Band bottom of a rhombohedral array of quantum dots with space group R32

A particle in the infinite continuum has H = −∇²/(4π²) + V. The cell is spanned by two unit vectors 120° apart and a perpendicular one of length 2, with extra translations (2/3, 1/3, 1/3) and (1/3, 2/3, 2/3). With centres in fractional coordinates, V = −1 in balls of radius 0.26 centred at (0, 0.65, 1/2), (1/60, 41/60, 5/6) and (19/60, 1/3, 5/6); and V = 0 elsewhere. Bound its least energy E₀.

Bounds are rounded outwards (lower ones down, upper ones up), and each term in a sum's upper bound is rounded up. Percentage widths come from the printed numbers.

The balls fill f = 9×(4π/3)×0.26³/(2×√3/2) ≈ 0.382552 of the cell. So ⟨V⟩ ≈ −0.382552, its variance is σ² ≈ 0.2362, and −1 ≤ E₀ ≤ −0.3825. Wave vectors are listed in the reciprocal basis, so exp(2πi G·r) is periodic for integers G = (h, j, l) with j + l − h divisible by 3, and |G|² = (4/3)[h² + hj + j² + 0.1875l²]. The ground state is periodic, and every wave but the constant has kinetic energy t = |G|² ≥ 19/12. Temple's bound is ⟨V⟩ − σ²/(19/12 − 1 − ⟨V⟩) ≥ −0.628. Capping all those t at 19/12 lowers H to 19/12 + V minus 19/12 times the projector on the constant. So E is a lower bound if 19/12 + V − E is positive, with harmonic mean at least 19/12. At E = −0.5395 that mean is 1/(0.382552/(19/12 − 0.4605) + 0.617448/(19/12 + 0.5395)) ≈ 1.58337.

The Fourier coefficients are V(G) = V f F S, where F = 3(sin x − x cos x)/x³ at x = 2π|G| × radius, and S is the mean of exp(−2πi G·r) over the centres. Let w sum |V(G)|² over a set of equivalent G, so that by Parseval the w total σ². Off the constant, H ≥ t − 1, so by the Schur complement any E below 7/12 with Σ w/(t − 1 − E) ≤ ⟨V⟩ − E is a lower bound. Try E = −0.4612, with F and w calculated from unrounded values:

G | count | t | x | F | S | w | w/(t − 0.5388) ≤
(1, 0, 1) | 6 | 19/12 | 2.06 | 0.636 | 0.059 | 0.00122 | 0.00117
(0, 0, 3) | 2 | 2.25 | 2.45 | 0.515 | −1 | 0.077605 | 0.04536
(0, 1, 2) | 6 | 7/3 | 2.50 | 0.501 | −0.059 | 0.000755 | 0.00043
(1, 1, 0) | 6 | 4 | 3.27 | 0.268 | −0.495 + 0.856i | 0.06171 | 0.01783
(1, 0, 4) | 6 | 16/3 | 3.77 | 0.137 | −0.059 | 5.66×10⁻⁵ | 0.00002
(0, 2, 1) | 6 | 67/12 | 3.86 | 0.117 | −0.127 | 0.000196 | 0.00004
(1, 1, 3) | 12 | 6.25 | 4.08 | 0.070 | 0.495 − 0.856i | 0.00844 | 0.00148
(2, 0, 2) | 6 | 19/3 | 4.11 | 0.065 | 0.127 | 5.98×10⁻⁵ | 0.00002

The remaining 0.0862, or 36% of σ², has t ≥ 91/12 and adds at most 0.01224. The total, 0.07859, is under ⟨V⟩ − E ≥ 0.07864, so E₀ ≥ −0.4612, which beats −0.5395.

In real space, cut out a ball of radius 0.281 around each dot, with a free (Neumann) wall, which can only lower the energy. These don't overlap, and H ≥ 0 between them. At E = −0.7991 the radial solution sin(qr)/r has q ≈ 2.816, no node, and u′/u ≈ −0.713 at r = 0.26. The outer solution, with decay rate 5.617 and no slope at the wall, has the lower value −0.714 there. Joined, they make a positive u with Hu ≥ Eu, so E₀ ≥ −0.7991, which is no better than −0.4612.

Now keep all waves below t = Λ, and write [g] for a function's matrix in them. Schur's bound subtracts ([V²] − [V]²)/(Λ − 1 − E) from [V]. Capping the kinetic energy at Λ replaces [V] by [1/(Λ + V − E)]⁻¹ − Λ + E, since a positive g is at least [1/g]⁻¹. Either way, E is a lower bound if t plus that matrix has no eigenvalue below E.

waves | Λ | Ritz (upper) | Schur | capped | width/(⟨V⟩ − E₀) | time
1 | 19/12 | −0.38 | −0.59 | −0.54 | 277% | 13 ms
15 | 4 | −0.417 | −0.468 | −0.461 | 76% | 7 ms
51 | 91/12 | −0.437 | −0.450 | −0.449 | 21% | 14 ms
155 | 16 | −0.4392 | −0.4431 | −0.4430 | 6.6% | 90 ms
391 | 30.25 | −0.4398 | −0.4415 | −0.4414 | 2.8% | 0.6 s
999 | 667/12 | −0.44023 | −0.44083 | −0.44082 | 1.0% | 9.8 s

So −0.44082 ≤ E₀ ≤ −0.44023. The table's percentages take ⟨V⟩ − E₀ as 0.057678. From 155 waves on, the width falls about as Λ^−1.5. The Ritz state has kinetic energy 0.059, and 50% of its weight in the balls, which fill 38%.

Second-order perturbation theory has Σw/t ≈ 0.00077 + 0.03449 + 0.00032 + 0.01543 + 0.00001 + 0.00004 + 0.00135 + 0.00001, plus at most 0.01137. Its energy, in [−0.4464, −0.4349], isn't placed on either side of E₀ by these bounds.

At other strengths:

V scaled by | ⟨V⟩ | capped, one wave | E₀ from 391 waves
−1 | 0.3826 | 0.2607 | [0.3293, 0.3307]
0.25 | −0.0956 | −0.1053 | [−0.09924, −0.09913]
1 | −0.3826 | −0.5395 | [−0.4414, −0.4398]
4 | −1.5302 | −3.1789 | [−2.408, −2.386]